The transverse-field Ising model on a polyhedron of 12 triangles and 8 quadrilaterals, at Γ = 2

With Pauli matrices on 16 sites, H = C − Γ Σ Xᵢ and C = Σ J ZᵢZⱼ over 34 bonds:
J = 2 on 1–9, 2–4, 2–10, 3–4, 3–12, 5–13, 6–15, 9–11, 12–13, 14–15
J = 1 on 1–2, 1–7, 4–5, 4–6, 5–6, 10–11, 10–12, 11–12, 13–14, 14–16
J = −1 on 1–4, 2–3, 3–13, 5–15, 6–7, 7–8, 7–9, 8–9, 8–15, 8–16, 9–10, 11–16, 12–14, 15–16
Bound the lowest energy E₀.

Bounds are rounded outwards (lower ones down, upper ones up), and the values g(b) are rounded down before they are summed. Errors come from the printed bounds.

C is least, −28, in 18 configurations, such as {1,4,6,11,12,14} down, which frustrates 2–10, 4–6, 5–13, 6–7, 11–12, 11–16. So −28 − 16×2 = −60 ≤ E₀ ≤ −32, the energy with every X = 1. Give each site half of its bonds' energy, of size at most ½Σ|J|. Xᵢ anticommutes with that, so E₀ ≥ −3×√(2² + 2²) − 6×√(2² + 2.5²) − 3×√(2² + 3²) − 4×√(2² + 3.5²) ≥ −54.636. That ignores frustration. Sharing out only 0.6C, and bounding the rest by C's minimum, E₀ ≥ −0.4×28 − 3×√(2² + 1.2²) − 6×√(2² + 1.5²) − 3×√(2² + 1.8²) − 4×√(2² + 2.1²) ≥ −52.870.

No off-diagonal element is positive, so E₀ ≥ min Hψ/ψ over configurations, for any ψ > 0 (Barta). Take ψ = r^(C/2) with r = 0.809. If flipping site i raises C by 2bᵢ, then Hψ/ψ = Σ g(bᵢ) with g(b) = −b/2 − 2×0.809ᵇ, which is at least −3.954 at b = 7, −3.561 at 6, −3.194 at 5, −2.857 at 4, −2.559 at 3, −2.309 at 2, −2.118 at 1, −2 at 0, −1.973 at −1, −2.056 at −2, −2.278 at −3, −2.67 at −4, −3.272 at −5, −4.135 at −6, −5.319 at −7. The worst configuration at 8 of the 27 values of C:
C | configurations | down spins of the worst | Hψ/ψ
−28 | 18 | {1,4,6,11,12,14} | 2g(7) + g(6) + 4g(5) + g(4) + 4g(2) + 4g(1) ≥ −44.81
−26 | 56 | {1,4,6,12,14} | 2g(7) + g(6) + 3g(5) + 2g(4) + g(3) + 3g(2) + 2g(1) + 2g(−1) ≥ −44.433
−24 | 114 | {1,4,12,14} | 2g(7) + g(6) + 2g(5) + 3g(4) + 2g(3) + 2g(2) + 4g(−1) ≥ −44.056
−10 | 2704 | {1,4,14} | g(7) + g(5) + 3g(4) + 3g(3) + 2g(2) + 2g(−1) + g(−2) + 2g(−3) + g(−7) ≥ −43.891
−2 | 5856 | {6,7,9,14} | g(7) + g(5) + g(4) + 3g(3) + g(2) + g(1) + g(0) + g(−1) + 2g(−2) + g(−3) + g(−4) + g(−5) + g(−7) ≥ −43.733
4 | 5850 | {1,14} | 3g(4) + 4g(3) + 3g(−2) + 4g(−3) + 2g(−7) ≥ −44.725
8 | 4686 | {7,9,14} | g(4) + 4g(3) + g(1) + 2g(0) + 2g(−2) + g(−3) + g(−4) + 3g(−5) + g(−7) ≥ −43.406
24 | 16 | {2…6,8,10,11,12,13} | 4g(−1) + 5g(−2) + 2g(−3) + g(−4) + 2g(−5) + 2g(−7) ≥ −42.58
The other 19 values of C give at least −44.268, so Barta's bound is E₀ ≥ −44.81.

The eigenvector certifies −41.46727 ≤ E₀ ≤ −41.46726. It has mean X ≈ 0.70, and weight ≈ 0.090 on the 18 minima of C. Optimized Barta and Rayleigh bounds, with sizes counted after symmetry, and errors from that upper end relative to the 9.46726 that it gains below −32:
  log ψ ∝ C (1 parameter): −44.787 (35%) and −41.012 (4.8%)
  a weight per bond (17 parameters, 0.3 s): −43.553 (22%) and −41.169 (3.2%)
  + ZᵢZⱼ at distance 2 (46 parameters, 2 s): −42.638 (12%) and −41.400 (0.71%)
  + all ZᵢZⱼ (64 parameters, 1 s): −42.538 (11%) and −41.418 (0.52%)
  + any function of each bᵢ (93 parameters, 15 s): −41.935 (4.9%) and −41.451 (0.17%)
Minimizing ⟨H⟩ subject only to ⟨O†O⟩ ≥ 0 needs no enumeration. It gives −43.197 (18%; 201 moments) with O spanned by 1 and single Paulis and −43.197 (18%; 663 moments, 0.3 s) with bond ZZ too.

The two simple lower bounds at other fields, each retuned, with wC shared out among the sites and the rest bounded by C's minimum:
Γ | w | anticommutation ≥ | r | Barta ≥ | E₀ ≤
0.25 | 0.1 | −31.18 | 0.575 | −29.04 | −28.42
1 | 0.3 | −40.44 | 0.722 | −34.38 | −32.25
3 | 0.9 | −65.31 | 0.8567 | −57.46 | −54.16
10 | 1 | −166.15 | 0.9511 | −163.03 | −161.67